Tangent bounds for a 3D quantum dot with 8 electrons (7 up, 1 down) at coupling 2

In the 3D continuum and in oscillator units, 8 electrons (7 up, 1 down) have H = Σ (pᵢ² + rᵢ²)/2 + Σ 2/rᵢⱼ, with 28 pairs. Bound the lowest energy E.

Final and intermediate bounds are rounded outwards (lower ones down, upper ones up), with their coefficients rounded in the safe direction. Gaps come from the printed bounds.

1. No repulsion. The shells hold 1, 3, 3 up and 1 down, with nine quanta in all, so E ≥ 9 + 12 = 21.

2. One tangent. 1/r is convex in r², so 1/r ≥ 3/(2d) − r²/(2d³) for any d > 0, which leaves a solvable oscillator. The sum of rᵢⱼ² is the particle number times the sum of squared distances from the centre of mass, so only the relative modes soften, to a frequency Ω. Here Ω² = 1 − 16/d³ and the constant is 84/d. Filling shells, the relative modes give at least (39/2)Ω. At and near the optimized d:
d = 2.7: Ω = √(1 − 16/2.7³) ≥ 0.4325 and E ≥ 3/2 + (39/2)·0.4325 + 84/2.7 ≥ 41.04
d = 3: Ω = √(1 − 16/3³) ≥ 0.6382 and E ≥ 3/2 + (39/2)·0.6382 + 84/3 ≥ 41.94
d = 3.7: Ω = √(1 − 16/3.7³) ≥ 0.8271 and E ≥ 3/2 + (39/2)·0.8271 + 84/3.7 ≥ 40.33

3. A tangent for each kind of pair. Take d = 2.8 for the seven ↑↓ pairs and 3 for the 21 ↑↑ pairs.
The ↑ and ↓ clouds oscillate against each other at √(1 − 16/2.8³) ≥ 0.5207.
Within ↑ there are at least 18 quanta with zero-point motion, at √(1 − 14/3³ − 2/2.8³) ≥ 0.6247.
E ≥ 3/2 + (3/2)·0.5207 + 18·0.6247 + 21/2.8 + 63/3 ≥ 42.02.

4. Onsager's smearing. Smear each electron over a ball of radius 0.5R, which can only lower the repulsion, and add an opposite ball of charge 8 and radius R at their centre of mass. The field's energy is positive, a ball's own is 0.6Q²/radius, and the big one's potential at a distance s is at least 8(3R² − s²)/(2R³). So Σ 1/rᵢⱼ ≥ C/R − Σ rᵢⱼ²/(2R³), with C = 1.5·8² − 0.3·8²·0.5² − 0.6·8² − 0.6·8/0.5 = 43.2, where step 2 had 42.
R = 3: Ω = √(1 − 16/3³) ≥ 0.6382 and E ≥ 3/2 + (39/2)·0.6382 + 86.4/3 ≥ 42.74

5. A determinant. Fill the unit oscillator's orbitals, labelled by Cartesian quanta: (0,0,0) (1,0,0) (0,1,0) (0,0,1) (1,1,0) (1,0,1) (0,1,1) for spin up; (0,0,0) for spin down. The pair distribution follows from the form factors ⟨a|e^(ik·r)|b⟩, quoted without e^(−x/2), where x = k²/2. Each mode contributes the Laguerre polynomial Lₙ(y) on the diagonal, and the squared modulus (m!/n!)y^(n−m)[Lₘ^(n−m)(y)]² between m < n quanta, with y half the square of that component of k.
Averaged over directions, the square of the diagonal form factors' sum is 64 − 48x + 12.2x² − 1.2x³ + x⁴/21.
Exchange removes the sum of all squared moduli, 7 + 2.2x² − 2x³/35 + x⁴/21 (spin up) and 1 (spin down).
Halving the rest, Σ⟨e^(ik·rᵢⱼ)⟩ = (28 − 24x + 5x² − 4x³/7)e^(−x). By Fourier transformation, xʲe^(−x) adds to ⟨rˢ⟩ the Gaussian's value times (−s/2)(1 − s/2)…(j − 1 − s/2).
In Σ⟨1/rᵢⱼ⟩ the powers of x count as 1, 1/2, 3/4, 15/8 times √(2/π), which gives (28 − 12 + 15/4 − 15/14)·√(2/π) ≤ 14.904.
No particle can lose a quantum, so the centre of mass is in its ground state, and the relative motion has the oscillator energy 9 + 21/2 = 39/2, half of it kinetic.

6. The upper bound. Stretching only the relative coordinates by t gives ⟨H⟩ ≤ 3/2 + 39/(4t²) + 39t²/4 + 29.808/t. At t = 1.32, E ≤ 46.67.

Result: 42.74 ≤ E ≤ 46.67. Relative to the trial energy's rise above step 1, 25.67, the gaps are 18.4% (one tangent), 18.1% (tangents by spin) and 15.3% (Onsager). The trial state's pairs have an rms distance of 1.32·√(8·(39/2)/28) ≈ 3.12 and a mean 1/r of 0.403, where step 2's tangent at d = 3 credits them with 0.320.

The smearing and the same determinant at other couplings, with gaps relative to the upper bound's rise above 21:
Coupling 0.4: 25.800 ≤ 3/2 + (39/2)·√(1 − 3.2/2.5³) + 17.28/2.5 ≤ E ≤ 3/2 + (39/4)(1.07² + 1/1.07²) + 5.9616/1.07 ≤ 26.751, a gap of 16.5%
Coupling 1.2: 34.660 ≤ 3/2 + (39/2)·√(1 − 9.6/2.73³) + 51.84/2.73 ≤ E ≤ 3/2 + (39/4)(1.2² + 1/1.2²) + 17.8848/1.2 ≤ 37.215, a gap of 15.8%
Coupling 3: 52.086 ≤ 3/2 + (39/2)·√(1 − 24/3.2³) + 129.6/3.2 ≤ E ≤ 3/2 + (39/4)(1.44² + 1/1.44²) + 44.712/1.44 ≤ 57.470, a gap of 14.8%
Coupling 5: 68.89 ≤ 3/2 + (39/2)·√(1 − 40/3.64³) + 216/3.64 ≤ E ≤ 3/2 + (39/4)(1.64² + 1/1.64²) + 74.52/1.64 ≤ 76.79, a gap of 14.2%
Coupling 10: 104.52 ≤ 3/2 + (39/2)·√(1 − 80/4.42³) + 432/4.42 ≤ E ≤ 3/2 + (39/4)(2² + 1/2²) + 149.04/2 ≤ 117.46, a gap of 13.4%

Second case. 8 electrons (7 up, 1 down) have H = Σ (pᵢ² + rᵢ²)/2 + Σ 1/(4rᵢⱼ), with 28 pairs.

1. No repulsion. As in the last case.

2. One tangent. Here Ω² = 1 − 2/d³ and the constant is 10.5/d. Filling shells, the relative modes give at least (39/2)Ω. At and near the optimized d:
d = 2.2: Ω = √(1 − 2/2.2³) ≥ 0.9012 and E ≥ 3/2 + (39/2)·0.9012 + 10.5/2.2 ≥ 23.846
d = 2.4: Ω = √(1 − 2/2.4³) ≥ 0.9248 and E ≥ 3/2 + (39/2)·0.9248 + 10.5/2.4 ≥ 23.908
d = 3.1: Ω = √(1 − 2/3.1³) ≥ 0.9658 and E ≥ 3/2 + (39/2)·0.9658 + 10.5/3.1 ≥ 23.720

3. A tangent for each kind of pair. Take d = 2.2 for the seven ↑↓ pairs and 2.5 for the 21 ↑↑ pairs.
The ↑ and ↓ clouds oscillate against each other at √(1 − 2/2.2³) ≥ 0.9012.
Within ↑ there are at least 18 quanta with zero-point motion, at √(1 − 1.75/2.5³ − 0.25/2.2³) ≥ 0.9297.
E ≥ 3/2 + (3/2)·0.9012 + 18·0.9297 + 2.625/2.2 + 7.875/2.5 ≥ 23.929.

4. Onsager's smearing. Smear each electron over a ball of radius 0.5R, which can only lower the repulsion, and add an opposite ball of charge 8 and radius R at their centre of mass. The field's energy is positive, a ball's own is 0.6Q²/radius, and the big one's potential at a distance s is at least 8(3R² − s²)/(2R³). So Σ 1/rᵢⱼ ≥ C/R − Σ rᵢⱼ²/(2R³), with C = 1.5·8² − 0.3·8²·0.5² − 0.6·8² − 0.6·8/0.5 = 43.2, where step 2 had 42.
R = 2.4: Ω = √(1 − 2/2.4³) ≥ 0.9248 and E ≥ 3/2 + (39/2)·0.9248 + 10.8/2.4 ≥ 24.033

5. A determinant. As in the last case.

6. The upper bound. Stretching only the relative coordinates by t gives ⟨H⟩ ≤ 3/2 + 39/(4t²) + 39t²/4 + 3.726/t. At t = 1.05, E ≤ 24.642.

Result: 24.033 ≤ E ≤ 24.642. Relative to the trial energy's rise above step 1, 3.642, the gaps are 20.2% (one tangent), 19.6% (tangents by spin) and 16.7% (Onsager). The trial state's pairs have an rms distance of 1.05·√(8·(39/2)/28) ≈ 2.48 and a mean 1/r of 0.507, where step 2's tangent at d = 2.4 credits them with 0.403.

The smearing and the same determinant at other couplings, with gaps relative to the upper bound's rise above 21:
Coupling 0.05: 21.6162 ≤ 3/2 + (39/2)·√(1 − 0.4/2.35³) + 2.16/2.35 ≤ E ≤ 3/2 + (39/4)(1.01² + 1/1.01²) + 0.7452/1.01 ≤ 21.7417, a gap of 16.9%
Coupling 0.15: 22.8344 ≤ 3/2 + (39/2)·√(1 − 1.2/2.4³) + 6.48/2.4 ≤ E ≤ 3/2 + (39/4)(1.03² + 1/1.03²) + 2.2356/1.03 ≤ 23.2046, a gap of 16.8%
Coupling 0.375: 25.510 ≤ 3/2 + (39/2)·√(1 − 3/2.46³) + 16.2/2.46 ≤ E ≤ 3/2 + (39/4)(1.07² + 1/1.07²) + 5.589/1.07 ≤ 26.403, a gap of 16.5%
Coupling 0.625: 28.385 ≤ 3/2 + (39/2)·√(1 − 5/2.55³) + 27/2.55 ≤ E ≤ 3/2 + (39/4)(1.11² + 1/1.11²) + 9.315/1.11 ≤ 29.819, a gap of 16.3%
Coupling 1.25: 35.186 ≤ 3/2 + (39/2)·√(1 − 10/2.75³) + 54/2.75 ≤ E ≤ 3/2 + (39/4)(1.21² + 1/1.21²) + 18.63/1.21 ≤ 37.832, a gap of 15.7%